Li₃Be¹²⁺ as an irregular cluster: a lower bound from the local energy of a combination of Slater functions

An electron moves around these fixed nuclei, with positions (x, y, z) in bohr:
  1: charge 4 at (0.19, 0, −0.03)
  2: charge 3 at (−0.09, 0.25, 0.04)
  3: charge 3 at (−0.07, −0.21, 0.06)
  4: charge 3 at (−0.27, −0.04, −0.04)
E is the ground-state energy. In atomic units, without the constant repulsion between the nuclei, H = −∇²/2 + V, where V is the sum over the nuclei of −(charge)/(distance from the nucleus). Write Δ for ∇².
A variational calculation with many Gaussians gives E ≈ −34.21 (computed). The task is to prove a lower bound without a basis set.

Terms that are alike share a coefficient, and are written as sums:
  Σ is over all the nuclei
  Σ_B is over nucleus 2
  Σ_C is over nucleus 3
  Σ_K is over the pair (3, 4), 0.28 apart
  Σ_L is over the pair (1, 3), 0.35 apart
  Σ_M is over the pair (2, 4), 0.35 apart
  Σ_O is over the pair (1, 4), 0.46 apart
  Σ_P is over the pair (2, 3), 0.46 apart
Inside a sum, a is the electron's distance from the first nucleus and b from the second. So |∇a| = 1 and Δa = 2/a, and c = ∇a·∇b is the cosine of the angle between the directions to the two nuclei. Also r² = x² + y² + z².

For a positive function P, which may have cusps but no kink across a surface, the local energy of φ = P is
  W = Hφ/φ = V − ΔP/(2P).
For any state ψ, integration by parts gives ⟨ψ|H − W|ψ⟩ = ∫|∇ψ − ψ∇φ/φ|²/2 ≥ 0, so E ≥ inf W (Barta's inequality). If P is a linear combination of fixed functions, W ≥ a given bound is one linear constraint on the coefficients for each point, so the best bound comes from linear programs, and needs no integrals. Only a few constraints are active. Adding a multiple of f to P changes W at the rate ((V − W)f − Δf/2)/P. The sum of these rates, weighted by the active constraints' Lagrange multipliers, is the rate at which the best bound starts to change, so it gives the coefficient's sign. The exception is an f that outgrows P far away, as a negative coefficient would then make P negative. Limits are for ε → 0⁺. Where W diverges, the constraint is that its leading coefficient is not negative, and the rates are those of that coefficient. The rates use the printed coefficients. Multipliers and optimized values are only computed. The multipliers add up to 1, apart from those where W diverges, and negligible ones are left out. “Proved” means that P > 0 and W ≥ the bound were verified for all configurations by interval arithmetic on boxes, with 1/r as a coordinate far away, and with each pole bounded through its coefficient. Proved bounds are rounded down, and the gaps and their percentages come from the bounds and E as printed.

Far away, W tends to −k²/2 if P falls off as exp(−kr), so the bound can only approach E if k ≤ √(−2E) ≈ 8.27. Start with equal orbitals on all the nuclei, P = Σ(exp(−7.8a)). At a nucleus, W has a pole with coefficient 7.8/P minus the charge. For one nucleus of each kind:
  nucleus 1: P ≈ 1.145, coefficient 2.812
  nucleus 2: P ≈ 1.143, coefficient 3.824
  nucleus 3: P ≈ 1.206, coefficient 3.468
  nucleus 4: P ≈ 1.204, coefficient 3.478
No pole is negative, and E ≥ −52.5 is proved, which leaves a gap of 18 to the computed E. W is lowest at (−0.03, 0.01, 0), 0.22 from nucleus 1, which is constraint (1).

Each new term comes from a scan of simple ones, with exponents and constants sized from the variational calculation. Every candidate in turn is added, with all the coefficients roughly optimized, and is set aside if that fails or makes them very large. One of the rest is picked by how close its bound comes to the computed E, with a penalty for a long formula. The other candidates shown are sampled afterwards, favouring those that gain, but leaving out any that beat it or nearly tie. Pairs of the candidates shown are tried too, though some may be skipped. A pair is kept only if it looks clearly better than those tried that include the term picked and have no tiny coefficient. These tries are reported only when they are adopted.

Round 1. About 210 candidates are tried for a term βf, including these:
  f = Σ_B(a exp(−7.8a)), Δf = Σ_B((2/a − 31.2 + 60.84a) exp(−7.8a)). It outgrows P far away, so β ≥ 0.
  f = x exp(−15√(0.05 + r²)), Δf = (225r²x/(0.05 + r²) + 15r²x/((0.05 + r²)√(0.05 + r²)) − 75x/√(0.05 + r²)) exp(−15√(0.05 + r²)).
  f = Σ_P(b² exp(−7.8a)), Δf = Σ_P((6 − 15.6b²/a + 60.84b² − 31.2bc) exp(−7.8a)). It outgrows P far away, so β ≥ 0.
  f = Σ_B(a exp(−20a)), Δf = Σ_B((2/a − 80 + 400a) exp(−20a)).
  f = Σ_M((a + b) exp(−3.9a − 3.9b)), Δf = Σ_M((2/a − 7.8(a + b)/a + 2/b − 7.8(a + b)/b − 15.6(1 + c) + 30.42(1 + c)(a + b)) exp(−3.9a − 3.9b)). It outgrows P far away, so β ≥ 0.
  f = Σ_C(a³ exp(−7.8a)), Δf = Σ_C((12a − 62.4a² + 60.84a³) exp(−7.8a)). It outgrows P far away, so β ≥ 0.
  f = Σ_O(exp(−3.9a − 3.9b)), Δf = Σ_O((−7.8/a − 7.8/b + 30.42(1 + c)) exp(−3.9a − 3.9b)).
With all the coefficients optimized again:
  f | rate at (1) | best β | bound
  Σ_B(a exp(−7.8a)) | 0.76 | 4.4 | −50.6
  x exp(−15√(0.05 + r²)) | −0.26 | −2.9 | −52.1
  Σ_P(b² exp(−7.8a)) | −1.4 | no gain (meaning under about 1% of what is left to gain)
  Σ_B(a exp(−20a)) | −0.16 | −10 | −50.9
  Σ_M((a + b) exp(−3.9a − 3.9b)) | 1.5 | 8.2 | −48.9
  Σ_C(a³ exp(−7.8a)) | −0.033 | no gain
  Σ_O(exp(−3.9a − 3.9b)) | 7.5 | 7.5 | −40.9
Keep Σ_O(exp(−3.9a − 3.9b)), so that P = Σ(exp(−7.8a)) + β Σ_O(exp(−3.9a − 3.9b)).
With β = 7, E ≥ −41 is proved, which leaves a gap of 6.8.
At the optimum, the active constraint is:
  (1) (−0.05, 0.13, 0.09), 0.14 from nucleus 2: multiplier 1

Round 2. About 210 candidates are tried for a term γf, including these:
  f = r² exp(−7.8√(0.05 + r²)), Δf = (6 + 60.84r⁴/(0.05 + r²) + 7.8r⁴/((0.05 + r²)√(0.05 + r²)) − 54.6r²/√(0.05 + r²)) exp(−7.8√(0.05 + r²)). It outgrows P far away, so γ ≥ 0.
  f = Σ_P(exp(−3.9a − 3.9b)/(a + b)), Δf = Σ_P((−7.8/(a(a + b)) − 7.8/(b(a + b)) + 30.42(1 + c)/(a + b) − 2/(a(a + b)²) − 2/(b(a + b)²) + 15.6(1 + c)/(a + b)² + 4(1 + c)/(a + b)³) exp(−3.9a − 3.9b)).
  f = Σ_P((a − b) exp(−7.8a)), Δf = Σ_P((2/a − 15.6(a − b)/a − 2/b + 15.6(c − 1) + 60.84(a − b)) exp(−7.8a)).
  f = Σ_L(exp(−3.9a − 7.8b)), Δf = Σ_L((−7.8/a − 15.6/b + 15.21(5 + 4c)) exp(−3.9a − 7.8b)).
  f = Σ_P(exp(−3.9a − 3.9b)), Δf = Σ_P((−7.8/a − 7.8/b + 30.42(1 + c)) exp(−3.9a − 3.9b)).
  f = Σ_K((a + b) exp(−3.9a − 3.9b)), Δf = Σ_K((2/a − 7.8(a + b)/a + 2/b − 7.8(a + b)/b − 15.6(1 + c) + 30.42(1 + c)(a + b)) exp(−3.9a − 3.9b)). It outgrows P far away, so γ ≥ 0.
  f = exp(−7.8√(0.05 + r²)), Δf = (60.84r²/(0.05 + r²) + 7.8r²/((0.05 + r²)√(0.05 + r²)) − 23.4/√(0.05 + r²)) exp(−7.8√(0.05 + r²)).
With all the coefficients optimized again:
  f | rate at (1) | best γ | bound
  r² exp(−7.8√(0.05 + r²)) | −0.099 | no gain
  Σ_P(exp(−3.9a − 3.9b)/(a + b)) | 11 | 0.35 | −40.3
  Σ_P((a − b) exp(−7.8a)) | 1.9 | 1.0 | −39.9
  Σ_L(exp(−3.9a − 7.8b)) | −0.48 | no gain
  Σ_P(exp(−3.9a − 3.9b)) | 3.0 | 5.0 | −39.1
  Σ_K((a + b) exp(−3.9a − 3.9b)) | −0.15 | no gain
  exp(−7.8√(0.05 + r²)) | 1.2 | 3.4 | −39.9
Keep Σ_P(exp(−3.9a − 3.9b)), so that P = Σ(exp(−7.8a)) + β Σ_O(exp(−3.9a − 3.9b)) + γ Σ_P(exp(−3.9a − 3.9b)).
With γ = 5 and β = 14, E ≥ −39.1 is proved, which leaves a gap of 4.9.
At the optimum, the active constraints are:
  (1) (0.2, 0.22, 0.04), 0.23 from nucleus 1: multiplier 0.93
  (2) (0.02, −0.22, 0.02), 0.099 from nucleus 3: multiplier 0.07

Round 3. So far k = 7.8. Try other values in P = Σ(exp(−ka)) + β Σ_O(exp(−0.5ka − 0.5kb)) + γ Σ_P(exp(−0.5ka − 0.5kb)), optimizing the coefficients for each:
  k = 5.9: −42.2
  k = 6.6: −38.9
  k = 7.1: −38.2
  k = 7.7: −38.8
  k = 7.8: −39.1
  k = 8.2: −40.5
Keep k = 7.1, so that P = Σ(exp(−7.1a)) + β Σ_O(exp(−3.55a − 3.55b)) + γ Σ_P(exp(−3.55a − 3.55b)).
With γ = 4 and β = 8, E ≥ −38.3 is proved, which leaves a gap of 4.1.
At the optimum, the active constraints are:
  (1) (0.06, −0.18, 0.03), 0.14 from nucleus 3: multiplier 0.65
  (2) (0.17, 0.11, 0.04), 0.13 from nucleus 1: multiplier 0.35

Round 4. About 210 candidates are tried for a term δf, including these:
  f = Σ_O(exp(−7.1b)/(0.3 + a)), Δf = Σ_O((−14.2/(b(0.3 + a)) + 50.41/(0.3 + a) − 2/(a(0.3 + a)²) + 14.2c/(0.3 + a)² + 2/(0.3 + a)³) exp(−7.1b)).
  f = x exp(−15√(0.05 + r²)).
  f = Σ_C(a³ exp(−7.1a)), Δf = Σ_C((12a − 56.8a² + 50.41a³) exp(−7.1a)). It outgrows P far away, so δ ≥ 0.
  f = y exp(−15√(0.05 + r²)), Δf = (225r²y/(0.05 + r²) + 15r²y/((0.05 + r²)√(0.05 + r²)) − 75y/√(0.05 + r²)) exp(−15√(0.05 + r²)).
  f = Σ_P(exp(−5.68a − 1.42b)), Δf = Σ_P((−11.36/a − 2.84/b + 2.0164(17 + 8c)) exp(−5.68a − 1.42b)).
  f = Σ_O(exp(−5.68a − 1.42b)), Δf = Σ_O((−11.36/a − 2.84/b + 2.0164(17 + 8c)) exp(−5.68a − 1.42b)).
With all the coefficients optimized again:
  f | rates at (1), (2) | weighted sum | best δ | bound
  Σ_O(exp(−7.1b)/(0.3 + a)) | −0.98, −0.76 | −0.90 | −0.54 | −37.7
  x exp(−15√(0.05 + r²)) | 0.018, 0.041 | 0.026 | 36 | −37.4
  Σ_C(a³ exp(−7.1a)) | −0.070, −0.016 | −0.051 | no gain
  y exp(−15√(0.05 + r²)) | −0.053, 0.027 | −0.025 | no gain
  Σ_P(exp(−5.68a − 1.42b)) | −0.32, −0.66 | −0.44 | −0.46 | −38.0
  Σ_O(exp(−5.68a − 1.42b)) | −0.24, 1.4 | 0.33 | 2.2 | −37.9
Keep x exp(−15√(0.05 + r²)), so that P = Σ(exp(−7.1a)) + β Σ_O(exp(−3.55a − 3.55b)) + γ Σ_P(exp(−3.55a − 3.55b)) + δx exp(−15√(0.05 + r²)).
With δ = 36, γ = 4 and β = 5, E ≥ −37.5 is proved, which leaves a gap of 3.3.

So far, P = Σ(exp(−7.1a)) + 5 Σ_O(exp(−3.55a − 3.55b)) + 4 Σ_P(exp(−3.55a − 3.55b)) + 36x exp(−15√(0.05 + r²))
gives E ≥ −37.5. The gap is 9.6% of the binding energy, −E.

The search went further. Those steps are left out, as each gained little or was not proved, but they did lead to a better bound. The best one proved is E ≥ −36.5, which leaves a gap of 2.3, and comes from
  P = Σ(exp(−7.1a)) + 5.2 Σ_O(exp(−3.55a − 3.55b)) + 4.4 Σ_P(exp(−3.55a − 3.55b)) + 50x exp(−15√(0.05 + r²)) − z² exp(−7.1√(0.05 + r²))/(0.05 + r²) − 0.7 Σ_P(exp(−7.1a)/(1 + b)) + 0.7 Σ_O((b − a) exp(−7.1b)).